An image state above a dielectric film

A film of thickness d = 2 and permittivity 11/9 lies on a substrate of permittivity 11/3, so v = 0.025/z + 0.12375Σ (−0.05)ⁿ⁻¹/(z + 2n) over n ≥ 1. In atomic units H = −½ d²/dz² + V on the continuum z > 0, with a hard wall at 0 and V = −v. Enclose E, the third level.

Bounds are rounded outwards (lower ones down, upper ones up), and coefficients so as to raise the parabola. Gaps and percentages come from the printed numbers.

Near 0, v ≈ 0.025/z + 0.06038, and far out v ≈ (1/7)/z − (11/49)/z². Since V ≥ −(1/7)/z, the Coulomb level with two nodes, n = 3, gives E ≥ −(1/7)²/(2·3²) = −1/882. V is concave in z², so it lies below the parabola −0.00101 + 0.000000007599z² that touches at z = 210. Its frequency is ω = √0.000000015198, so E ≤ −0.00101 + 5.5ω ≤ −0.000331.

Some values, each from the unrounded v:
z | z·v | V | parabola
3 | 0.0967 | −0.0322 | −0.00101
10 | 0.124 | −0.0124 | −0.00101
30 | 0.136 | −0.00453 | −0.00100
50 | 0.139 | −0.00277 | −9.91e-4
80 | 0.140 | −0.00175 | −9.61e-4
100 | 0.141 | −0.00141 | −9.34e-4
200 | 0.142 | −7.09e-4 | −7.06e-4
300 | 0.142 | −4.74e-4 | −3.26e-4
500 | 0.142 | −2.85e-4 | 8.90e-4

Temple's E ≥ ⟨H⟩ − variance/(ρ − ⟨H⟩) needs a floor ρ under all but three levels. Counting nodes in a staircase below V gives ρ = −0.000581.

Lehmann's and Ritz's bounds from z (1 + (α − 0.025)z)exp(−αz), with a geometric sequence of α chosen afresh in each row. The moments (uncertified) are Ritz's, and the variance is that of the mixture with the highest Temple bound. Gaps are relative to the binding at the best upper bound.
functions | first α | ratio | ⟨z⟩ | ⟨v⟩ | variance | lower | upper | gap/binding | seconds, given the α
3 | 0.024 | 2 | 118 | 0.00166 | 7.9e-8 | −0.00118 | −0.00096 | 0.23 | 0.01
4 | 0.03 | 1.2 | 116 | 0.00154 | 4.5e-8 | −0.001022 | −0.000924 | 0.10 | 0.02
5 | 0.03 | 1.2 | 110 | 0.00176 | 4.0e-8 | −0.001002 | −0.000955 | 0.048 | 0.02
7 | 0.03 | 1.5 | 111 | 0.00182 | 4.4e-9 | −0.0009737 | −0.0009682 | 0.0057 | 0.02
10 | 0.04 | 1.3 | 109 | 0.00184 | 1.8e-10 | −0.00097106 | −0.00097077 | 3.0e-4 | 0.03
14 | 0.03 | 1.3 | 109 | 0.00184 | 3.0e-12 | −0.0009707933 | −0.0009707915 | 1.9e-6 | 0.2
19 | 0.04 | 1.2 | 109 | 0.00184 | 1.1e-13 | −0.000970791949 | −0.000970791906 | 4.4e-8 | 0.08

So −0.000970791949 ≤ E ≤ −0.000970791906. Half of the variance comes from z < 8.6 with three functions, and from z < 220 with 19. Relative to the binding energy, the earlier lower bound falls short of the best upper one by 17% (Coulomb). The state is bound by about 26.4 meV, 5.8 nm above the wall on average.

Some low levels:
level | parabola | lower | upper
1 | −0.00382 | −0.00666120 | −0.00666118
2 | −0.000803 | −0.00203143 | −0.00203141
3 | −0.000331 | −0.00097080 | −0.00097079
4 | −0.0001798 | −0.00056697 | −0.00056695
The first two levels' upper bounds give binding energies in the ratio 3.3, against 4 for 1/z.